Random springs in a harmonic kagome lattice: the zero-point energy

Atoms of mass 1 on an infinite kagome lattice move in two dimensions. A spring along the unit vector d costs ½K(d·(x_i − x_j))², with K = 1 to first neighbours (2 springs per atom). Independently, with probability 1/2, each spring has its stiffness multiplied by 9.
Bound the quantum ground-state energy per atom, e, with ħ = 1.

Bounds and ranges, including those in percent, are rounded outwards (lower ends down, upper ends up). Gaps and other percentages come from the printed bounds.

Let ξ = 1 or 9 be the factor on a spring's stiffness, so that ξ_k = ⟨ξᵏ⟩ = 5, 41, 365, 3281, 29525. With D the force-constant matrix in mass-weighted coordinates, e = ½ tr √D per atom. This is 1.2346 to 1.2372 if every ξ = 1, and 3.7040 to 3.7116 if every ξ = 9. It is jointly concave in the ξ's and, as a trace norm, jointly convex in their square roots. By Jensen's inequality, the uniform crystal with ξ = 5 gives e ≤ 2.767, and that with ξ = 4 = ⟨√ξ⟩² gives e ≥ 2.469. The latter is also the energy of two pure domains, up to rounding.

At most μ₀ = 2 modes per atom can have ω > 0. The moments μ_k = tr Dᵏ per atom are sums over closed walks on the springs. Staying on one has the weight K(1/m_i + 1/m_j), and stepping to another at the same atom ±K/m times the cosine of their angle. Using one spring j times brings a factor ξ_j:
μ₁ = 4ξ₁ = 20
μ₂ = 8ξ₂ + 6ξ₁² = 478
μ₃ = 16ξ₃ + 36ξ₁ξ₂ + (13/2)ξ₁³ = 28065/2
μ₄ = 32ξ₄ + 96ξ₁ξ₃ + (105/2)ξ₂² + 79ξ₁²ξ₂ + (17/2)ξ₁⁴ = 454732
μ₅ = 64ξ₅ + 240ξ₁ξ₄ + 285ξ₂ξ₃ + 265ξ₁²ξ₃ + (2245/8)ξ₁ξ₂² + (605/4)ξ₁³ξ₂ + (105/8)ξ₁⁵ = 15684775

Now 2e sums ω over the modes, and μ_k sums ω²ᵏ. By Hölder's inequality, e ≤ ½√(μ₀μ₁) ≤ 3.163 and e ≥ ½√(μ₁³/μ₂) ≥ 2.045. Polynomials that are nonnegative for ω ≥ 0 and have no odd power beyond ω, summed over the modes, do better:
(ω − 2)²(ω − 5.5)²(ω² + 15ω + 67.25) = ω⁶ − 79.5ω⁴ + 2908.3125ω² − 9281.25ω + 8137.25 ≥ 0, so 18562.5e ≤ 8137.25μ₀ + 2908.3125μ₁ − 79.5μ₂ + μ₃, or e ≤ 2.720.
ω(ω − 3)²(ω − 6)²(11ω³ + 198ω² + 1251ω + 2916) = 11ω⁸ − 1026ω⁶ + 33291ω⁴ − 539460ω² + 944784ω ≥ 0, so 1889568e ≥ 539460μ₁ − 33291μ₂ + 1026μ₃ − 11μ₄, or e ≥ 2.260.

Such polynomials with n double roots need the moments up to μ_2n, and the best roots are Gauss nodes. The moments are exact, from an expansion in the fluctuations of ξ with the listed number of terms.
n | μ_2n/μ_(2n−1) | terms | e ≥ | e ≤ | gap/upper bound | seconds from n − 1 to n
2 | 32.4 | 908 | 2.277 | 2.713 | 16% | 0.003
3 | 36.0 | 6280 | 2.376 | 2.614 | 9.1% | 0.009
4 | 38.1 | 41472 | 2.430 | 2.581 | 5.9% | 0.05
5 | 39.5 | 263480 | 2.458 | 2.564 | 4.1% | 0.4
6 | 40.5 | 1638434 | 2.475 | 2.554 | 3.1% | 4
In all, 2.475 ≤ e ≤ 2.554.

The random mixture lies 0.02% to 3.44% above two pure domains. At other probabilities, with n = 5 or the domains for the lower bound:
probability | μ₁ | μ₂ | e ≥ | e ≤ | excess over domains
0.1 | 7.2 | 91.44 | 1.481 (domains) | 1.534 | at most 3.6%
0.25 | 12 | 222 | 1.851 (domains) | 1.931 | at most 4.3%
0.75 | 28 | 782 | 3.086 (domains) | 3.167 | at most 2.7%
0.9 | 32.8 | 987.44 | 3.457 (domains) | 3.513 | at most 1.7%